Classical spins with Kitaev, off-diagonal and Dzyaloshinskii–Moriya terms on the triangular lattice, with J₁, K₁, Γ₁ and D₁

The infinite triangular lattice consists of the integer points (x, y), with metric R² = x² + xy + y². Each site has a classical unit vector S in three dimensions, and each pair of class 1 has the energy J₁ S·S′ + K₁ S_γS′_γ − Γ₁ n_αn_β(S_αS′_β + S_βS′_α) + D₁ n·(S×S′). For the separation (x, y) from S to S′, n is the shortest integer vector along (x + y, −x, −y), γ is the axis on which n vanishes, and α, β are the axes on which n is not zero.

class | R² | example | pairs per site
1 | 1 | (0,0) to (1,0) | 3

Bound the ground-state energy per site, E₀, for (J₁, K₁, Γ₁, D₁) = (−3, −4, 5, −4), (5, 5, 2, −2), (−6, −1, 6, −4) and (3, 4, 3, −3).

Decimal bounds, including those on singular values, are rounded outwards (lower ones down, upper ones up). Gaps come from the printed bounds.

The Luttinger–Tisza method relaxes |S| = 1 on every site to ⟨|S|²⟩ = 1 on average. The energy is then a quadratic form in Fourier modes, so E₀ ≥ min λ(k), where λ is the lowest eigenvalue of Λ = ½ Σ M e^(ik·r), summed over the separations r, with M the matrix of a bond S·MS′. Here k·r = ux + vy. The nonzero upper entries are
Λ(x,x) = J₁(cos u + cos(u−v) + cos v) + K₁ cos(u−v)
Λ(x,y) = Γ₁ cos u + D₁(i sin(u−v) − i sin v)
Λ(x,z) = Γ₁ cos v + D₁(i sin u + i sin(u−v))
Λ(y,y) = J₁(cos u + cos(u−v) + cos v) + K₁ cos v
Λ(y,z) = Γ₁ cos(u−v) + D₁(i sin u + i sin v)
Λ(z,z) = J₁(cos u + cos(u−v) + cos v) + K₁ cos u

Symmetric points of the zone, with some exact eigenvalues, are:
k₁ = (0°, 0°): 3J₁ + K₁ − Γ₁ (×2), 3J₁ + K₁ + 2Γ₁
k₂ = (180°, 0°): −J₁ − K₁ − Γ₁, and two more
k₃ = (−120°, 120°): (−3J₁ − K₁ − 2Γ₁)/2, (Γ₁ − 3J₁ − K₁)/2 (×2)

For (−3, −4, 5, −4), the largest singular value of M is at most 10.685 in class 1, so term by term E₀ ≥ −3·10.685 ≥ −32.06.
In floating point, λ = −18, −4.1047, 3/2 at the symmetric points. The least found is −18.2453, at k = (20.8°, −20.8°). A grid of N steps along each reciprocal period misses at most B(2π/N)²/8, where B sums bounds on Λ's second derivatives in those phases. With B = 54, the grids N = 8, 64, 8192 (refined only where needed, in interval arithmetic) have the least λ = −18.1857, −18.2443, −18.2453, and so prove E₀ ≥ −22.4, −18.310, −18.2454, in 0.4 s. The eigenvector there is elliptical, with axis ratio 0.37.
Noncoplanar spins, optimized in the 20-site cell with periods (1,1), (10,−10) (directions not listed), have energies per site, coupling by coupling, of (−8.8190, −3.8920, −4.7118, −0.5996) and E ≤ −18.0224. So −18.2454 ≤ E₀ ≤ −18.0224. Relative to the size of the upper bound, the gaps were 78% (terms) and 1.2% (Luttinger–Tisza).

For (5, 5, 2, −2), the largest singular value of M is at most 10.459 in class 1, so term by term E₀ ≥ −3·10.459 ≥ −31.38.
Here λ = 18, −12, −12 at the symmetric points. The least found is −12.2848, at k = (−101.2°, 101.2°). With B = 46, the grids N = 8, 64, 8192 have the least λ = −12, −12.2848, −12.2848, and so prove E₀ ≥ −15.6, −12.341, −12.2849. The eigenvector there is elliptical, with axis ratio 0.56.
Noncoplanar spins, optimized in the 18-site cell with periods (1,1), (9,−9) (directions not listed), have energies (−5.7141, −4.0208, −1.3947, −0.9103) and E ≤ −12.0399. So −12.2849 ≤ E₀ ≤ −12.0399. The gaps were 161% (terms) and 2.0% (Luttinger–Tisza).

For (−6, −1, 6, −4), the largest singular value of M is 12 in class 1, so term by term E₀ ≥ −3·12 = −36.
Here λ = −25, −0.3808, 7/2 at the symmetric points. The least found is −25, at k₁. With B = 64, the grids N = 8, 64, 8192 each have the least λ = −25, and so prove E₀ ≥ −30.0, −25.078, −25.0001.
Parallel spins along (0,1,−1) have energies (−18, −1, −6, 0) and E = −25. So −25.0001 ≤ E₀ ≤ −25. The gaps were 44% (terms) and 0.00040% (Luttinger–Tisza, all from the grid and rounding).

For (3, 4, 3, −3), the largest singular value of M is at most 8.263 in class 1, so term by term E₀ ≥ −3·8.263 ≥ −24.79.
Here λ = 10, −10, −19/2 at the symmetric points. The least found is −10.8537, at k = (148.8°, 0°). With B = 44, the grids N = 8, 64, 8192 have the least λ = −10.7720, −10.8508, −10.8537, and so prove E₀ ≥ −14.2, −10.904, −10.8538, in 0.1 s. The eigenvector there is elliptical, with axis ratio 0.61.
Noncoplanar spins, optimized in the 36-site cell with periods (2,2), (−8,10) (directions not listed), have energies (−2.2979, −2.8610, −2.3828, −3.2718) and E ≤ −10.8135. So −10.8538 ≤ E₀ ≤ −10.8135. The gaps were 129% (terms) and 0.37% (Luttinger–Tisza).